Slowest relaxation of a stirred mixture of 3 species

N particles react by
2A ⇌ B + C, k = 6 forward, 1 back
2A ⇌ 2C, k = 18 forward, 2 back
A + B ⇌ 2B, k = 2 forward, 1 back
A + C ⇌ B + C, k = 4 forward, 2 back
2B ⇌ B + C, k = 6 forward, 4 back
2B ⇌ 2C, k = 9 forward, 4 back
at rates k·nn′/N, or k·n(n − 1)/N for like reactants. Bound the master equation's least nonzero decay rate Δ, over all compositions, as N → ∞.

All bounds are rounded outwards (lower ones down, upper ones up). The percentage width comes from the printed bounds.

Write dp/dt = −Hp/N. Detailed balance holds at A:B:C = 1:2:3, so H is similar to a sum of positive terms hᵢⱼ, one for each pair of particles. Two particles: H = [[48,0,0,0,−1,−4], [0,2,0,−2,0,0], [0,0,4,0,−2,0], [0,−2,0,32,−4,−8], [−12,0,−4,−12,7,0], [−36,0,0,−18,0,12]] on AA,AB,AC,BB,BC,CC. So a pair term has norm at most 52.81.

Upper bounds. The fractions obey a′ = −48a² − 2ab − 4ac + b² + 4bc + 4c², b′ = 6a² + 2ab + 4ac − 25b² + bc + 8c², c′ = 42a² + 24b² − 5bc − 12c². Near an equilibrium, linear observables are eigenfunctions up to an error of order 1/√N, so each nonzero eigenvalue x of the linearized dynamics is at least Δ. Its matrix is minus the Jacobian. For example, by composition A:B:C,
1:2:3 has [[112,−14,−28], [−28,95,−54], [−84,−81,82]]/6, x(6x² − 289x + 3416) = 0, so Δ ≤ 20.817.

Lower bounds. H² sums products of pair terms that coincide (≥ 0), share one particle (T) or are disjoint (R ≥ 0). If T + tR ≥ κH for n particles and some fixed t, averaging over the n-subsets of N particles gives T + tR(n − 3)/(N − 3) ≥ κH(N − 2)/(n − 2). For large N the left side is at most H², so Δ ≥ κ/(n − 2). For n = 3, κ is the least generalized eigenvalue away from the zero mode. On the class of connected states on which H acts:
AAA,AAB,AAC,ABB,ABC,ACC,BBB,BBC,BCC,CCC: H = [[144,0,0,0,−1,−4,0,0,0,0], [0,52,0,−2,0,0,0,−2,−4,0], [0,0,56,0,−2,0,0,0,−2,−12], [0,−4,0,36,−4,−8,−6,0,0,0], [−36,0,−8,−12,13,0,0,−6,0,0], [−108,0,0,−18,0,20,0,0,−4,0], [0,0,0,−4,0,0,96,−8,−8,0], [0,−12,0,0,−6,0,−36,46,−8,−24], [0,−36,−12,0,0,−8,−54,−12,26,0], [0,0,−36,0,0,0,0,−18,0,36]], T = [[13824,0,0,0,−102,−416,0,6,16,0], [0,404,48,−108,8,32,48,−38,−56,48], [0,72,1100,0,−116,8,108,168,−54,−384], [0,−216,0,284,−40,−96,−588,64,80,0], [−3672,48,−464,−120,156,96,216,−242,48,192], [−11232,144,24,−216,72,528,324,24,−140,0], [0,64,96,−392,48,96,6300,−728,−560,192], [216,−228,672,192,−242,32,−3276,1538,−72,−912], [864,−504,−324,360,72,−280,−3780,−108,738,0], [0,216,−1152,0,144,0,648,−684,0,864]], κ = 2.253
So Δ ≥ 2.25.

Lower bounds on Δ as n grows. Knabe's version uses only the n-particle gap ε and the pair term's norm, and the other columns are κ/(n − 2):
n | largest matrix | gap ε of H ≥ | Knabe (ε − 52.81)/(n − 2) | t = 0 | t = 1 | t = 100 | seconds
3 | 10 | 11.16 | none | 2.25 | 2.25 | 2.25 | 0.02
4 | 15 | 21.51 | none | 4.40 | 6.29 | 20.13 | 0.02
5 | 21 | 34.91 | none | 5.10 | 8.25 | 20.59 | 0.02
7 | 36 | 71.2 | 3.678 | 5.56 | 11.5 | 20.727 | 0.03
10 | 66 | 148.4 | 11.9 | 5.88 | 15.5 | 20.769 | 0.04
15 | 136 | 273.8 | 16.9 | 6.16 | 18.2 | 20.790 | 0.09
25 | 351 | 485 | 18.7 | 6.43 | 19.4 | 20.802 | 0.6

So 20.802 ≤ Δ ≤ 20.817, a width of 0.072% of the upper bound. A worst state (uncertified) at n = 25, t = 100 has mean composition 19:33:48%, against 17:33:50% for the best equilibrium above.